Entropy of a four-state model with anisotropic exclusions on the square lattice

Each site of the infinite square lattice is in one of the states a, b, c, d. Neighbours along x may not form the pairs ad, bb, bc, cc or dd, and neighbours along y may not form the pairs ad, bb or bc, in either order. All allowed configurations have weight 1. Bound κ = lim Z^(1/N), where Z sums these weights on a rectangle of N sites with free boundaries. The entropy per site is ln κ.

Bounds are rounded outwards (lower ones down, upper ones up), and the gaps between them come from the printed numbers.

Let λₙ and μₙ be the growth factors of Z per row on an open strip and on a cylinder, with rows of n sites along y. Building Z column by column instead uses a matrix S that is symmetric, because the weights are mirror symmetric. Rayleigh's principle for S, with half of a strip as trial vector, gives κ^(n−m) ≥ λₙ/λₘ for odd m < n, and tr Sⁿ gives κⁿ ≤ μₙ for even n (Calkin–Wilf).

Each growth factor is the top eigenvalue of a transfer matrix T. Rows equivalent under spatial symmetry form one class, as do those joined by a slash, which continue alike. Entry (i, j) sums the weights of all rows of class j that can follow one of class i. Rows that are forbidden, or that nothing can follow, are left out.

Strip of 1, on a, b/c, d: T = [1 2 0; 1 0 1; 0 2 0] has the characteristic factor x³ − x² − 4x + 2, so λ₁ ≈ 2.3429.
Strip of 2, on aa, ab/ac, bd/cd, cc, dd: T = [1 4 0 1 0; 1 2 2 0 0; 0 2 2 0 0; 1 0 0 0 1; 0 0 0 1 0] has the characteristic factor x⁵ − 5x⁴ − 2x³ + 17x² − 8, so λ₂ ≈ 4.6643. Closing it changes nothing, so μ₂ = λ₂.
Strip of 3, on aaa, aab/aac, aba/aca, abd/acd, acc, bab/bac/cac, bdb/bdc/cdc, bdd/cdd, ccc, ccd, dbd/dcd, ddd: T = [1 4 2 0 2 4 0 0 1 0 0 0; 1 2 2 2 1 0 0 0 0 1 0 0; 1 4 0 0 0 4 4 0 0 0 0 0; 0 2 0 0 0 4 4 0 0 0 0 0; 1 2 0 0 0 0 0 2 0 0 0 0; 1 0 2 4 0 0 0 0 0 0 2 0; 0 0 2 4 0 0 0 0 0 0 2 0; 0 0 0 0 1 0 0 0 0 1 0 0; 1 0 0 0 0 0 0 0 0 0 0 1; 0 2 0 0 0 0 0 2 0 0 0 0; 0 0 0 0 0 4 4 0 0 0 0 0; 0 0 0 0 0 0 0 0 1 0 0 0] maps (180, 120, 181, 136, 47, 139, 120, 8, 19, 27, 111, 2) to (1691, 1128, 1696, 1276, 436, 1308, 1128, 74, 182, 256, 1036, 19), so 74/8 ≤ λ₃ ≤ 182/19. Numerically, λ₃ ≈ 9.3882.
Cylinder of 3, on aaa, aab/aac, acc, bdd/cdd, ccc, ccd, ddd: T = [1 6 3 0 1 0 0; 1 4 1 0 0 1 0; 1 2 0 2 0 0 0; 0 0 1 0 0 1 0; 1 0 0 0 0 0 1; 0 2 0 2 0 0 0; 0 0 0 0 1 0 0] maps (282, 191, 112, 28, 45, 68, 7) to (1809, 1226, 720, 180, 289, 438, 45), so 1809/282 ≤ μ₃ ≤ 438/68. Numerically, μ₃ ≈ 6.4200.
Cylinder of 4, on aaaa, aaab/aaac, aacc, abab/abac/acac, abdb/abdc/acdc, accc, bdbd/bdcd/cdcd, bddd/cddd, cccc, cccd, ccdd, dddd: T = [1 8 4 8 0 4 0 0 1 0 0 0; 1 6 2 4 4 1 0 0 0 1 0 0; 1 4 1 0 0 0 0 0 0 0 1 0; 1 4 0 4 8 0 4 0 0 0 0 0; 0 2 0 4 8 0 4 0 0 0 0 0; 1 2 0 0 0 0 0 2 0 0 0 0; 0 0 0 4 8 0 4 0 0 0 0 0; 0 0 0 0 0 1 0 0 0 1 0 0; 1 0 0 0 0 0 0 0 0 0 0 1; 0 2 0 0 0 0 0 2 0 0 0 0; 0 0 1 0 0 0 0 0 0 0 1 0; 0 0 0 0 0 0 0 0 1 0 0 0], so μ₄ ≈ 17.985.

Each eigenvalue lies between a Rayleigh quotient and the largest ratio (Tv)ᵢ/vᵢ of a positive vector (Collatz–Wielandt), and what follows uses those enclosures unrounded, or the exact values. The table takes the best m, and gives the least gap so far in ln κ over the entropy, Δ ≈ 0.71 per site. The time at n = 5 includes finding μ₅.
n | m | κ ≥ | κ ≤ | gap/Δ | time
2 | 1 | 1.9907 | 2.1597 | 11% | <0.01 s
3 | 1 | 2.0017 | – | 11% | <0.01 s
4 | 3 | 2.0212 | 2.0594 | 2.6% | <0.01 s
5 | 3 | 2.0244 | – | 2.4% | 0.01 s
6 | 5 | 2.0325 | 2.0483 | 1.1% | 0.04 s
7 | 5 | 2.0343 | – | 0.97% | 0.05 s
8 | 7 | 2.0387 | 2.0459 | 0.50% | 1 s
9 | 7 | 2.0396 | – | 0.43% | 2 s

Parity matters here: μ₃^(1/3) = 1.859 is below κ. The trial vector may also weight the states a, b, c, d along each side of the strip: (1, 5, 5, 1) lifts √(λ₃/λ₁) from 2.0017 to 2.0165, and (1, 50, 50, 1) lifts √(λ₅/λ₃) from 2.0244 to 2.0410. Strips and cylinders with rows along x give 2.020 ≤ κ ≤ 2.053 up to n = 6.

Altogether 2.0410 ≤ κ ≤ 2.0459, so 0.7134 ≤ ln κ ≤ 0.7159. With activities exp(∓0.2) for state a, μ₈ gives κ ≤ 1.9274 and κ ≤ 2.2243. By convexity, with κ ≥ 2.0410, its share ρ of the sites obeys 0.28 ≤ ρ ≤ 0.44.